Classical Heisenberg spins on the bcc lattice, with J₁, J₃ and J₄

The infinite bcc lattice consists of the integer points (x, y, z) with all three coordinates even or all odd, with metric R² = x² + y² + z². Each site has a classical unit vector S in three dimensions, and H = Σ J Sᵢ·Sⱼ, counting each pair once, with couplings labelled by symmetry class.

class | R² | example | pairs per site
1 | 3 | (0,0,0) to (1,1,1) | 4
3 | 8 | (0,0,0) to (2,2,0) | 6
4 | 11 | (0,0,0) to (3,1,1) | 12

Bound the ground-state energy per site, E₀, for (J₁, J₃, J₄) = (−5, 2, 4), (3, −3, −2), (3, 1, 1) and (−20, 11, 6).

Decimal bounds are rounded outwards (lower ones down, upper ones up). The field that saturates the spins is rounded up, and gaps come from the printed bounds.

The Luttinger–Tisza method relaxes |S| = 1 on every site to ⟨|S|²⟩ = 1 on average. The energy is then a quadratic form in Fourier modes, so E₀ ≥ min λ(k), where λ is Λ = ½ Σ J e^(ik·r), summed over the separations r. Here k·r = ux + vy + wz.
Λ = 4J₁ cos u cos v cos w + 2J₃(cos 2u cos 2v + cos 2u cos 2w + cos 2v cos 2w) + 4J₄(cos 3u cos v cos w + cos u cos 3v cos w + cos u cos v cos 3w)

Symmetric points of the zone give:
k₁ = (0°, 0°, 0°): 4J₁ + 6J₃ + 12J₄
k₂ = (180°, 0°, 0°): 6J₃ − 4J₁ − 12J₄
k₃ = (90°, 90°, 0°): −2J₃
k₄ = (90°, 90°, 90°): 6J₃

For (−5, 2, 4), in terms of each class's mean C = ⟨Sᵢ·Sⱼ⟩, the energy per site is E = −20C₁ + 12C₃ + 48C₄ ≥ −80. A squared sum of the spins a, b, c, … of a cluster is never negative, and averaging it over the cluster's symmetry images constrains these means. Brackets give the classes of its pairs. Elaborate squares can do better than simple ones, but are listed only where they match the best bound from λ.
On the 5-site cluster a (0,0,0), b (0,2,0), c (1,1,1), d (3,1,1), e (0,0,2) [ac, bc, ce in class 1; ab, ae, cd in a further class 2, with R² = 4; be in 3; ad, bd, de in 4], ⟨|a + b − c + 2d + e|²⟩ = 8 − 6C₁ + 2C₃ + 12C₄, so L₁ = 4 − 3C₁ + C₃ + 6C₄ ≥ 0.
On the tetrahedron a (0,0,−2), b (0,−2,0), c (−2,0,0), d (1,1,1) [ab, ac, bc in 3; ad, bd, cd in 4], ⟨|a + b + c + d|²⟩ = 4 + 6C₃ + 6C₄, so L₂ = 2 + 3C₃ + 3C₄ ≥ 0.
On the sites of L₂, L₃ = ⟨|a + b + c + 2d|²⟩ = 7 + 6C₃ + 12C₄ ≥ 0. So E + 284/9 = (20/3)L₁ + (8/9)L₂ + (4/9)L₃ ≥ 0.
In floating point, λ = 40, −16, −4, 12 at the symmetric points. A numerical search suggests the line k = (q, q, q). Along it, with t = cos q, λ = 192t⁵ + 48t⁴ − 164t³ − 48t² + 12, which is least at t = 0.7140. The least found is −24.0624, at k = (44.4°, 44.4°, 44.4°). A grid of N steps along each reciprocal period misses at most B(2π/N)²/8, where B sums bounds on Λ's second derivatives in those phases. With B = 342, the grids N = 8, 64, 8192 (refined only where needed, in interval arithmetic) have the least λ = −24.0416, −24.0416, −24.0624, and so prove E₀ ≥ −50.5, −24.46, −24.0625, in 0.4 s.
Coplanar spins at azimuth k·r on the site at r, with k = (44.4°, 44.4°, 44.4°), all at polar angle 90° (as whenever none is given), have C = (0.36472, 0.00044, −0.34944) and E ≤ −24.0622. So −24.0625 ≤ E₀ ≤ −24.0622. Relative to the size of the upper bound, the gaps were 232% (bonds), 31% (squares) and 0.0012% (Luttinger–Tisza, all from the grid and rounding). The lower bound used only ⟨|S|²⟩ = 1, so it holds for every mode. The uniform mode has eigenvalue 40, so at magnetization M, E ≥ −24.0625 + 64.0625M², and a field h ≥ 128.13, which adds −hM, saturates the spins.

For (3, −3, −2), E = 12C₁ − 18C₃ − 24C₄ ≥ −54.
On the rectangle a (2,0,0), b (0,2,0), c (1,−1,1), d (−1,1,1) [ac, bd in 1; ab, cd in 3; ad, bc in 4], ⟨|b + d − a − c|²⟩ = 4 + 4C₁ − 4C₃ − 4C₄, so L₄ = 1 + C₁ − C₃ − C₄ ≥ 0. So E + 30 = 12L₄ + 6(1 − C₃) + 12(1 − C₄) ≥ 0.
Here λ = −30, −6, 6, −18 at the symmetric points. The least found is −30, at k₁.
Collinear spins with k = (0°, 0°, 0°) have C = (1, 1, 1) and E = −30. So E₀ = −30. The gaps were 80% (bonds) and 0 (squares).

For (3, 1, 1), E = 12C₁ + 6C₃ + 12C₄ ≥ −30.
On (−2,0,0), (0,2,0), (1,1,1) [bc in 1; ab in 3; ac in 4], ⟨|a + b + 2c|²⟩ = 6 + 4C₁ + 2C₃ + 4C₄, so L₅ = 3 + 2C₁ + C₃ + 2C₄ ≥ 0. So E + 18 = 6L₅ ≥ 0.
Here λ = 30, −18, −2, 6 at the symmetric points. The least found is −18, at k₂.
Collinear spins with k = (180°, 0°, 0°) have C = (−1, 1, −1) and E = −18. So E₀ = −18. The gaps were 67% (bonds) and 0 (squares).

For (−20, 11, 6), E = −80C₁ + 66C₃ + 72C₄ ≥ −218.
On the centred tetrahedron a (0,0,0), b (2,2,0), c (1,1,1), d (2,0,2), e (0,2,2) [ac, bc, cd, ce in 1; ab, ad, ae, bd, be, de in 3], ⟨|a + b − 2c + d + e|²⟩ = 8 − 16C₁ + 12C₃, so L₆ = 2 − 4C₁ + 3C₃ ≥ 0.
On the sites of L₆, L₇ = ⟨|a + b − c + d + e|²⟩ = 5 − 8C₁ + 12C₃ ≥ 0. So E + 147/2 = 12L₁ + 4L₆ + (7/2)L₇ ≥ 0.
Here λ = 58, 74, −22, 66 at the symmetric points. A numerical search suggests the line k = (q, q, 0). Along it, with t = cos 2q, λ = 70t² + 40t − 52, which is least at t = −2/7, where it is −404/7. The least found is −404/7, at k = (53.3°, 53.3°, 0°). With B = 780, the grids N = 8, 64, 8192 have the least λ = −53.7401, −57.7128, −57.7143, and so prove E₀ ≥ −113.9, −58.66, −57.7144, in 0.8 s.
Coplanar spins with k = (0°, 53.3°, −53.3°) have C = (0.3571558, −0.1632530, −0.2550990) and E ≤ −57.7142. So −57.7144 ≤ E₀ ≤ −57.7142. The gaps were 278% (bonds), 27% (squares) and 0.00035% (Luttinger–Tisza, all from the grid and rounding).